Sum-rule bounds on the polarizability of HGeN

HGeN is linear, in the order H–Ge–N along z. It has Ge–H = 1.53 Å and Ge–N = 1.64 Å. Ĥ is the Coulomb Hamiltonian of 8 electrons (32 more are frozen) in 8 orbitals: 9σ² 10σ² 4π⁴ of Hartree–Fock (RHF) in aug-cc-pVDZ, and the 4 virtual combinations spanning their coupled response to an electric field along z. Its rounded integrals define a finite-basis problem, not the continuum one. Energies are in Eh, with totals counted from E(RHF) = −2130.206 Eh. The Fock levels are 9σ −0.680 (55% on Ge), 10σ −0.451 (68% on N), 4π −0.363 (62% on N), v₁ 0.083, v₂ 0.102 and v₃ 0.343. Percentages are uncertified weights of orbitals on atoms and, below, of vectors in excitations i → a of the RHF determinant (only the largest are listed).

ψ is the lowest of 492 ¹A₁ states (in C₂v). An excited state n, at ω above it, has strength s = |⟨n|Z|ψ⟩|², where Z sums the electrons' coordinates. Bound α_zz = 2Σs/ω in atomic units, from the sums m_k = Σsωᵏ, which are expectation values in ψ, and a sharp floor under ω. Bounds are rounded outwards. Widths are taken from the printed bounds; other table entries, intermediate steps and diagnostics use unrounded values.

Z takes ψ into 491 excited ¹A₁ states, as 46% 4π → v₂, 40% 10σ → v₁ and 6.2% 9σ → v₁. The lowest (95% 4π → v₂) has ω ≥ Δ = 0.227. Both ψ and Δ come from an untimed diagonalization, and are then verified. The sums are m₀ = 10.6334, m₁ = 4.10074, m₂ = 1.65391 and m₃ = 0.743764. Putting every ω at Δ gives Unsöld's α_zz ≤ 2m₀/Δ = 21.267/0.227 ≈ 93.7. The mean is a₁ = m₁/m₀ = 0.38565, so by convexity α_zz ≥ 21.267/0.38565 ≈ 55.1. With the variance b₁² = m₂/m₀ − a₁² ≈ 0.00682, the worst case is a 2×2 matrix with elements a₁, b₁ and a* that has one level at Δ. That needs a* = 0.227 + 0.00682/(0.38565 − 0.227) ≈ 0.2700, so α_zz ≤ 21.267/(0.38565 − 0.00682/0.2700) ≈ 59.1. From m₃ the true element is a₂ ≈ 1.076, and 21.267/(0.38565 − 0.00682/1.076) ≈ 56.06 is a lower bound again. In general the sums through m_2k fix k Lanczos steps, and α_zz = 2m₀/(a₁ − b₁²/(a₂ − b₂²/…)). As the derivatives of 1/ω alternate in sign, this is too low when cut off after a_k (Gauss), and too high when closed by the a* that puts a pole at Δ (Radau):
k | a_k | b_k | a* | α_zz ≥ | ≤ | width/middle
1 | 0.3856 | 0.08256 | 0.2700 | 55.1 | 59.1 | 7.0%
2 | 1.076 | 0.5477 | 0.5990 | 56.06 | 56.90 | 1.5%
3 | 1.584 | 0.6245 | 0.6231 | 56.26 | 56.46 | 0.35%
4 | 1.742 | 0.6888 | 0.6512 | 56.308 | 56.352 | 0.078%
5 | 1.791 | 0.7583 | 0.7314 | 56.318 | 56.330 | 0.021%

The 5 steps take 2 ms. At k = 2, Gauss puts the rounded strengths 10.49 at 0.376 and 0.15 at 1.086, and Radau 0.84 at 0.227, 9.75 at 0.394 and 0.05 at 1.439. The uncertified spectrum's main lines are 9.45 at 0.365 (49% 4π → v₂) and 0.964 at 0.490 (69% 9σ → v₁). Radau's pole at Δ gives 13% of its bound, but that level is dark. The upper side has 69% of the unrounded slack. The oscillator strengths sum to 2m₁ = 8.20, against 8 active electrons, and Kirkwood's continuum formula 4m₀²/8 = 56.53 is no lower bound here: it exceeds the upper one.

For comparison, coupled Hartree–Fock with all electrons and all of aug-cc-pVDZ gives α_zz = 54.3 (uncertified). At a frequency ν < 0.227, 2/ω becomes 1/(ω − ν) + 1/(ω + ν). At k = 5, the ν² coefficient of α_zz lies in [406.7, 408.6], and α_zz(ν) in:
ν | k = 1 | k = 2 | k = 5
0.068 | [56.9, 62.0] | [57.9, 59.2] | [58.265, 58.287]
0.14 | [63.5, 76.0] | [65.0, 68.6] | [65.63, 65.75]
0.2 | [75.4, 139.2] | [78.1, 99.7] | [79.3, 80.5]

Changing Ge–N from 1.64 Å, with new orbitals:
Ge–N | Δ | m₀ | a₁ | b₁ | α_zz at k = 1 | at k = 5
1.40 Å | 0.264 | 9.209 | 0.3997 | 0.0813 | [46.0, 48.7] | [47.138, 47.157]
1.90 Å | 0.241 | 11.88 | 0.3697 | 0.0826 | [64.2, 68.6] | [65.6182, 65.6276]
2.20 Å | 0.166 | 12.01 | 0.3362 | 0.0765 | [71.4, 78.3] | [73.475, 73.557]

So α_zz rises at each step from 1.40 Å to 2.20 Å.